Quantum free energy of an ion in a soft cubic cage at T = 1/2

With ħ and Boltzmann's constant 1, H = (p_x² + p_y² + p_z²)/2 + V on the whole of space, and V = −2x² − 2y² − 2z² + (1/4)(x² + y² + z²)² + x⁴ + y⁴ + z⁴. Bound F = −T ln Z, where Z = tr e^(−H/T).

Bounds are rounded outwards (lower ones down, upper ones up), and the gaps between them come from the printed numbers, unless stated otherwise.

Expanded, V = (5/4)x⁴ + (1/2)x²y² + (1/2)x²z² + (5/4)y⁴ + (1/2)y²z² + (5/4)z⁴ − 2x² − 2y² − 2z².

Take a Gaussian state centred at 0 with covariances [3/8, 0, 0; 0, 3/8, 0; 0, 0, 3/8] in position and [4/5, 0, 0; 0, 4/5, 0; 0, 0, 4/5] in momentum. By Wick, ⟨x⁴⟩ = 27/64, ⟨x²y²⟩ = 9/64, ⟨x²z²⟩ = 9/64, ⟨y⁴⟩ = 27/64, ⟨y²z²⟩ = 9/64, ⟨z⁴⟩ = 27/64, ⟨x²⟩ = 3/8, ⟨y²⟩ = 3/8 and ⟨z²⟩ = 3/8, so ⟨H⟩ = 6/5 + 135/256 + 9/128 + 9/128 + 135/256 + 9/128 + 135/256 − 3/4 − 3/4 − 3/4 = 951/1280. The covariances' product has eigenvalues (n + ½)² = 3/10, 3/10, 3/10, and those Bose occupations give the entropy S = Σ[(n + 1)ln(n + 1) − n ln n] ≈ 0.5821. Any state has ⟨H⟩ − TS ≥ F (Gibbs–Bogoliubov), so F ≤ 0.4520.

Oscillator states |n,m,l⟩ of frequencies 3/2, 3/2 and 3/2 have ⟨H⟩ = (5/6)n² + (2/9)nm + (2/9)nl + (5/6)m² + (2/9)ml + (5/6)l² + (17/36)n + (17/36)m + (17/36)l + 13/24, whose lowest values are 0.542, 1.847, 1.847, 1.847, 3.375, 3.375, 3.375. By Peierls's inequality their Boltzmann factors sum to at most Z, so all those with n, m, l ≤ 9 together give F ≤ 0.4376.

From below, V = (1/2)x² + (1/2)y² + (1/2)z² − 75/28 + P with P = (1/4)(x² + y² + z² − 15/7)² + (x² − 5/7)² + (y² − 5/7)² + (z² − 5/7)² ≥ 0. Dropping P lowers every level, and leaves a harmonic well with floor −75/28 and ω² = 1, 1, 1. The floor plus Σ T ln(2 sinh(ω/2T)), about −2.6786 + 0.4273 + 0.4273 + 0.4273, gives F ≥ −1.3967.

Another split, picked for its gap in a larger basis, is V = (7/2)x² + (7/2)y² + (7/2)z² − 13 + P with P = (1/4)(x² + y² + z² − 5)² + (x² − 3/2)² + (y² − 3/2)² + (z² − 3/2)². Now keep P, and let Π project on the harmonic well's states of few quanta. The levels of ΠHΠ bound F from above. Replacing P by the smaller PΠ(ΠPΠ)⁻¹ΠP (Bazley–Fox) bounds it from below, and changes only finitely many harmonic levels, so the rest sum exactly. Gaps are relative to the estimated mean energy above V's minimum, Δ ≈ 2.37.
quanta | states | F ≥ | F ≤ | gap/Δ | time
1 | 4 | −4.705 | 1.180 | 248% | <0.01 s
2 | 10 | −2.468 | 0.425 | 122% | <0.01 s
3 | 20 | −0.495 | 0.322 | 34% | 0.01 s
4 | 35 | 0.149 | 0.240 | 3.8% | 0.02 s
6 | 84 | 0.203 | 0.214 | 0.46% | 0.05 s
8 | 165 | 0.2073 | 0.2087 | 0.059% | 0.2 s
11 | 364 | 0.207794 | 0.207882 | 0.0037% | 0.8 s
14 | 680 | 0.2078230 | 0.2078280 | 0.00021% | 3 s
With 84 states the first levels lie in [0.343, 0.347], [1.50, 1.54], [1.50, 1.54], [1.50, 1.54], [2.77, 2.81], [2.77, 2.81], [2.77, 2.81]. With the first split, 84 states would leave an unrounded gap of 8.6% of Δ. That split's harmonic bound beats the first row's lower bound.

These are the bounds on F over a range of temperatures, with each simple method's parameters chosen anew.
T | harmonic: F ≥ | 680 states | Gaussian: F ≤ | Peierls: F ≤
1 | −2.451 | [−0.537, −0.536] | −0.139 | −0.241
1/2 | −1.397 | [0.207, 0.208] | 0.452 | 0.438
1/4 | −1.138 | [0.337, 0.338] | 0.535 | 0.532
1/8 | −1.107 | [0.344, 0.345] | 0.536 | 0.534